Forces and potentials from energy bounds for ¹A₁, ³B₂ and ¹B₂ in LiHe₂⁵⁺ (isosceles triangle with apex angle 90°, R = 0.6 bohr)

Two electrons move in the continuum around fixed nuclei: He(1) and He(2) are each a distance R from Li, at an angle of 90°, where R = 0.6. In atomic units Ĥ = h₁ + h₂ + 1/r₁₂, with h = −∇²/2 − 2/r_He(1) − 3/r_Li − 2/r_He(2). Energies omit the nuclear repulsion, 2·6/0.6 + 4/0.8485 ≈ 24.714. The point group is C2v, with He(1) at (0, 0.42, −0.18), Li at (0, 0, 0.24) and He(2) at (0, −0.42, −0.18). In each of the sectors ¹A₁ (totally symmetric), ³B₂ (transforming like y) and ¹B₂, the levels are E₀ ≤ E₁ ≤ …, with each multiplet counted once. What does an enclosure of E₀ prove about the exact state?

Bounds are rounded outwards (lower ones and ρ down, upper ones up), and the factor 2λ + 2c − s is rounded up. Relative widths come from the printed numbers.

Certified lower bounds on the levels of h include −11.391 (1a₁), −6.393 (1b₂), −5.905 (2a₁), −4.074 (3a₁), −2.866 (2b₂) and −2.680 (3b₂). Their sums bound the levels of Ĥ, as the repulsion is positive. Bazley's projection, 1/r₁₂ ≥ (Q r₁₂ Q)⁻¹ with Q spanned by the pairs of 40 orbitals, restores part of it:

sector | some low configurations without repulsion | Bazley's E₀ ≥ | Bazley's E₁ ≥
¹A₁ | (1a₁)² −22.782, 1a₁ 2a₁ −17.296, 1a₁ 3a₁ −15.465 | −20.926 | −15.806
³B₂ | 1a₁ 1b₂ −17.784, 1a₁ 2b₂ −14.257, 1a₁ 3b₂ −14.071 | −16.647 | −13.551
¹B₂ | 1a₁ 1b₂ −17.784, 1a₁ 2b₂ −14.257, 1a₁ 3b₂ −14.071 | −16.281 | −13.533

A normalized ψ of K correlated Gaussians has λ = ⟨Ĥ⟩ and r = (Ĥ − λ)ψ. Even with half its kinetic energy, h is certified to stay above −16.3. So with T the electrons' kinetic energy and any s > 0, Ĥ + c ≥ (T + s)/2 for c = 32.6 + s/2. Given ρ ≤ E₁ and μ ≥ ⟨r|(Ĥ + c)⁻¹|r⟩, the weighted Temple inequality bounds λ − E₀ by ε = μ(ρ + c)/(ρ − λ). Where Bazley's bound on E₀ is closer, ε is the distance to that. The part χ of ψ orthogonal to the exact state lies above ρ and has ⟨χ|Ĥ − E₀|χ⟩ ≤ ε, so ‖χ‖² ≤ b = ε/(ρ − λ) and ⟨χ|T|χ⟩ ≤ τ = 2ε + (2λ + 2c − s)b. By hydrogen's inequality ⟨χ|1/r|χ⟩ ≤ ‖χ‖‖∇χ‖, its 1/r₁₂ is at most √(bτ), and its Σ1/r over both electrons twice that. For an operator A ≥ 0, √⟨A⟩ obeys the triangle inequality, so the exact mean lies between the two values (√⟨ψ|A|ψ⟩ ± √⟨χ|A|χ⟩)², once the larger is divided by 1 − b. Each step is rounded outwards, with μ covering the rounding of λ, and each ± has one more unit in its last digit for the rounding of the root before it.

¹A₁ has ρ = −15.806, s = 5 and c = 35.1. Some smaller bases give:

K | λ | μ | ε | b | τ | √(T in ψ) ± √τ | exact T
32 | −20.80862 | 0.00222 | 0.00857 | 0.00172 | 0.0578 | 3.142 ± 0.242 | [8.4, 11.5]
64 | −20.809362 | 0.000234 | 0.000903 | 0.000181 | 0.00608 | 3.1421 ± 0.0781 | [9.38, 10.38]
128 | −20.8094402 | 2.16×10⁻⁵ | 0.0000833 | 1.67×10⁻⁵ | 0.000561 | 3.1422 ± 0.0238 | [9.72, 10.03]

At K = 256 (48 s), λ = −20.8094467 and μ = 3.51×10⁻⁶. Rounding up, ε = 0.0000136, b = 0.0000136/5.0034467 = 2.72×10⁻⁶, τ = 2·0.0000136 + 23.59·2.72×10⁻⁶ = 9.14×10⁻⁵ and √(bτ) = 1.58×10⁻⁵.

A | mean in ψ | its root ± √(bound in χ) | exact mean | relative width
T | 9.873153 | 3.14216 ± 0.00958 | [9.81, 9.94] | 1.3%
1/r₁₂ | 1.866778 | 1.36630 ± 0.00399 | [1.855, 1.878] | 1.2%
Σ1/r_He(1) | 3.797579 | 1.94874 ± 0.00564 | [3.775, 3.820] | 1.2%
Σ1/r_Li | 5.786354 | 2.40548 ± 0.00564 | [5.759, 5.814] | 0.95%

³B₂ has ρ = −13.551, s = 10 and c = 37.6. Some smaller bases give:

K | λ | μ | ε | b | τ | √(T in ψ) ± √τ | exact T
32 | −16.6250 | 0.00280 | 0.0220 | 0.00716 | 0.273 | 3.208 ± 0.524 | [7.2, 14.1]
64 | −16.62609 | 0.000320 | 0.00251 | 0.000817 | 0.0312 | 3.208 ± 0.178 | [9.1, 11.5]
128 | −16.626199 | 4.53×10⁻⁵ | 0.000355 | 0.000116 | 0.00442 | 3.2084 ± 0.0666 | [9.87, 10.73]

At K = 256 (50 s), λ = −16.6262138 and μ = 6.38×10⁻⁶. Rounding up, ε = 0.0000499, b = 0.0000499/3.0752138 = 1.63×10⁻⁵, τ = 2·0.0000499 + 31.95·1.63×10⁻⁵ = 0.000621 and √(bτ) = 0.000101.

A | mean in ψ | its root ± √(bound in χ) | exact mean | relative width
T | 10.29388 | 3.2084 ± 0.0251 | [10.13, 10.46] | 3.2%
1/r₁₂ | 1.12494 | 1.0606 ± 0.0102 | [1.103, 1.147] | 3.9%
Σ1/r_He(1) | 3.71981 | 1.9287 ± 0.0144 | [3.66, 3.78] | 3.2%
Σ1/r_Li | 4.38859 | 2.0949 ± 0.0144 | [4.32, 4.45] | 3.0%

¹B₂ has ρ = −13.533, s = 10 and c = 37.6. Some smaller bases give:

K | λ | μ | ε | b | τ | √(T in ψ) ± √τ | exact T
32 | −16.1897 | 0.00393 | 0.0357 | 0.0135 | 0.515 | 3.167 ± 0.719 | [5.9, 15.4]
64 | −16.19121 | 0.000491 | 0.00445 | 0.00168 | 0.0641 | 3.167 ± 0.255 | [8.4, 11.8]
128 | −16.191386 | 5.40×10⁻⁵ | 0.000489 | 0.000184 | 0.00702 | 3.1674 ± 0.0839 | [9.5, 10.6]

At K = 256 (56 s), λ = −16.1914034 and μ = 8.20×10⁻⁶. Rounding up, ε = 0.0000743, b = 0.0000743/2.6584034 = 2.80×10⁻⁵, τ = 2·0.0000743 + 32.82·2.80×10⁻⁵ = 0.00107 and √(bτ) = 0.000174.

A | mean in ψ | its root ± √(bound in χ) | exact mean | relative width
T | 10.03263 | 3.1674 ± 0.0329 | [9.82, 10.25] | 4.3%
1/r₁₂ | 1.47819 | 1.2158 ± 0.0133 | [1.446, 1.511] | 4.4%
Σ1/r_He(1) | 3.59222 | 1.8953 ± 0.0188 | [3.52, 3.67] | 4.2%
Σ1/r_Li | 4.44444 | 2.1082 ± 0.0188 | [4.36, 4.53] | 3.8%

The total energy E is E₀ ∈ [λ − ε, λ] plus the centres' own [24.7140, 24.7141]. The virial theorem gives the force on a uniform stretch, −R dE/dR = E + ⟨T⟩:

state | E | E + ⟨T⟩ | dE/dR | the frame tends to
¹A₁ | [3.9045, 3.9047] | [13.7145, 13.8447] | [−23.08, −22.85] | expand
³B₂ | [8.0877, 8.0879] | [18.2177, 18.5479] | [−30.92, −30.36] | expand
¹B₂ | [8.5225, 8.5227] | [18.3425, 18.7727] | [−31.29, −30.57] | expand

The exact means are ordered (with chains of overlapping ones in braces) as follows.
T: {¹A₁, ¹B₂, ³B₂}, where ¹A₁ lies below ³B₂
1/r₁₂: ³B₂ < ¹B₂ < ¹A₁
Σ1/r_He(1): {¹B₂, ³B₂, ¹A₁}, where ¹B₂ lies below ¹A₁
Σ1/r_Li: {³B₂, ¹B₂} < ¹A₁